A lower bound on the ²S energy of Ca¹⁷⁺, starting from three moments of the distance between electrons

In Ca¹⁷⁺, N = 3 electrons move around a fixed nucleus of charge Z = 20. In atomic units their nonrelativistic Hamiltonian is H = Σ h_i + Σ 1/r_ij, with h = −½∇² − Z/r and the second sum over the 3 pairs. We bound E, the lowest energy with total spin S = 1/2, orbital angular momentum L = 0 and even parity, in the continuum and not just in a basis set. H conserves those and the z components of S and L, so we fix them all. States and levels of H always mean those of this sector. Working is shown rounded, but the final bounds have been verified in interval arithmetic from the exact integrals. Bounds on E are rounded outwards, and the windows between them come from the printed numbers. Some other working uses unrounded values, so its last digits may not match, and a number printed as zero may only be small.

Shells and pairs
The levels of h are −Z²/2n², which is −200 for the K shell (1s) and −50 for the L shell (2s and 2p). Call everything orthogonal to them external, or X. There h ≥ −Z²/18 = −22.22. The lowest occupation of the shells is K²L, with a one-electron energy of −(9/8)Z² = −450. Its only ²S term comes from the configuration 1s² 2s.

The mean of any function of r₁₂ in a pair state is a combination of the direct and exchange radial integrals F^k and G^k of its k-th Legendre component. For Z = 1 these are:
integral | r₁₂ | 1/r₁₂ | 1/r₁₂²
F⁰(1s,1s) | 35/16 | 5/8 | 2/3
F⁰(1s,2s) | 1007/162 | 17/81 | 0.09007
G⁰(1s,2s) | −896/19683 | 16/729 | 512/10935

They scale as 1/Z, Z and Z². Here are the pair states at Z = 20, with the mean number of pairs that the ²S term has in each.
pair | number | integrals | ⟨r₁₂⟩ | ⟨1/r₁₂⟩ | ⟨1/r₁₂²⟩
1s² ¹S | 1 | F⁰ | 0.1094 | 12.50 | 266.7
1s2s ¹S | 1/2 | F⁰ + G⁰ | 0.3085 | 4.636 | 54.76
1s2s ³S | 3/2 | F⁰ − G⁰ | 0.3131 | 3.759 | 17.30

The upper bound
Summed over the pairs, the repulsion is 12.50 + (1/2)·4.636 + (3/2)·3.759 = 20.46, so the hydrogenic state has the energy −429.54. With Z − q in place of Z in its orbitals, it has −(9/8)(Z² − q²) + 1.023(Z − q). That is least at q = 0.455, and gives E ≤ −429.77. Hydrogenic orbitals with the separate charges 19.7 for 1s and 19 for 2s, made orthogonal in order of n, give E ≤ −429.86.

A first lower bound
Bazley's inequality says that 1/r₁₂ ≥ Π(Π r₁₂ Π)⁻¹Π for any projector Π on pair states. For each pair we may choose Π according to where the other electrons are, since that commutes with everything that acts on the pair. Take Π to project on the KK or KL pair states, whichever makes the number of K electrons 2, and Π = 0 if neither does. The resulting Hamiltonian conserves the occupation of the shells. With two K electrons, each pair within the K and L shells keeps a repulsion of 1/⟨r₁₂⟩. All other pairs keep nothing.

In K²L the repulsion kept is 9.143 + (1/2)·3.241 + (3/2)·3.194 = 15.55, which gives an energy of −434.45. Each other occupation that occurs in the sector has a floor under its energy.
occupation | one-electron energy ≥ | lowest term | repulsion kept | floor
K²X | −422.22 | 1s² ¹S | 9.14 | −413.08
KL² | −300.00 | – | 0 | −300.00
KLX | −272.22 | – | 0 | −272.22
KX² | −244.44 | – | 0 | −244.44
L³ | −150.00 | – | 0 | −150.00
L²X | −122.22 | – | 0 | −122.22
LX² | −94.44 | – | 0 | −94.44
The only remaining occupation that symmetry doesn't rule out is X³, with a floor of −66.67.
Every floor is higher, so E ≥ −434.45.

Spending the spare energy
The other occupations have energy to spare, and we can trade it for more repulsion in the lowest one. Write V = 1/r₁₂, W = Π(Π r₁₂ Π)⁻¹Π and Q = 1 − Π. Bazley's inequality loses Δ = ΠVΠ − W. For any operator Y, expanding (1 − r₁₂Y)†V(1 − r₁₂Y) ≥ 0 gives V ≥ Y + Y† − Y†r₁₂Y. With Y = (1 − τ)W + τVΠ, that is V ≥ ΠVΠ − (1 − τ)²Δ + τ(QVΠ + ΠVQ). The last term takes the pair out of Π, and we remove it by completing a square with any κ > 0:
V ≥ ΠVΠ − (1 − τ)²Δ − τ²σ²/κ − κQ, where σ² = ΠV²Π − (ΠVΠ)².
The best τ is Δκ/(Δκ + σ²), which recovers τΔ. In return, a pair that is outside Π now attracts with strength κ. We use this only where the other electrons' shells are those of K²L less a pair in Π, with its own κ and τ for KK and KL pairs, and keep Bazley's inequality elsewhere.

For example, 1s2s ³S has Δ = 3.759 − 1/0.3131 = 0.564 and σ² = 17.30 − 3.759² = 3.17. For small κ a class of pairs recovers about κΔ²/σ². Q can be divided as well. Let a pair with both electrons external pay κ′ in place of κ. If σ′² is the share of σ² that comes from such states, then σ²/κ becomes (σ² − σ′²)/κ + σ′²/κ′. Finding σ′² takes further exact integrals, beyond the three moments. Summed over the pairs:
pairs | Δ | σ² | σ′² | Δ²/σ²
KK | 3.36 | 110 | 76.6 | 0.10
KL | 1.54 | 21.4 | 7.87 | 0.11

Each other occupation pays for every pair whose removal leaves the same shells as removing a pair from K²L. Its spare energy, the height of its floor above −434.45, has to cover both that payment and the gain in the bound.
occupation | spare energy | payment
K²X | 21.37 | 2κ_KL
KL² | 134.4 | 2κ_KK + κ_KL
KLX | 162.2 | κ_KK + κ_KL
KX² | 190.0 | κ′_KL
L³ | 284.4 | 3κ_KK
L²X | 312.2 | 2κ_KK
LX² | 340.0 | κ′_KK

The occupation with the least to spare for each payment is K²X. A unit of its spare energy buys at first 0.11/2 = 0.056 from KL pairs, if κ′ = κ. It pays nothing for KK pairs, so only the other occupations limit κ_KK. We optimize the prices in several forms, to two digits, and note which occupation has the least left over.
form | κ_KK | κ_KL | κ′_KK | κ′_KL | least left over | gain
all equal | 9.9 | 9.9 | 9.9 | 9.9 | K²X | 1.42
only KK pairs | 66 | 0 | 66 | 0 | KL² | 2.24
only KL pairs | 0 | 10 | 0 | 10 | K²X | 0.65
κ′ = κ in each class | 61 | 9.2 | 61 | 9.2 | K²X | 2.80
all free | 61 | 8.9 | 330 | 180 | KL² | 3.49

The proof
KK pairs: σ²/κ is 33.8/61 + 76.6/330 = 0.786, so take τ = 0.81 ≈ 3.36/(3.36 + 0.786). The loss is 0.19²·3.36 + 0.81²·0.786 = 0.637.
KL pairs: σ²/κ is 13.5/8.9 + 7.87/180 = 1.56, so take τ = 0.50 ≈ 1.54/(1.54 + 1.56). The loss is 0.50²·1.54 + 0.50²·1.56 = 0.777.
So K²L keeps a repulsion of 20.46 − 1.42 = 19.04, for an energy of −430.96. After paying, the lowest other floors are −300.00 − 2·61 − 8.9 = −430.90 for KL², −413.08 − 2·8.9 = −430.88 for K²X and −244.44 − 180 = −424.44 for KX².

Result
−430.96 ≤ E ≤ −429.86. The window of 1.10 is 5.4% of the hydrogenic state's repulsion, where Bazley's inequality alone left 4.59.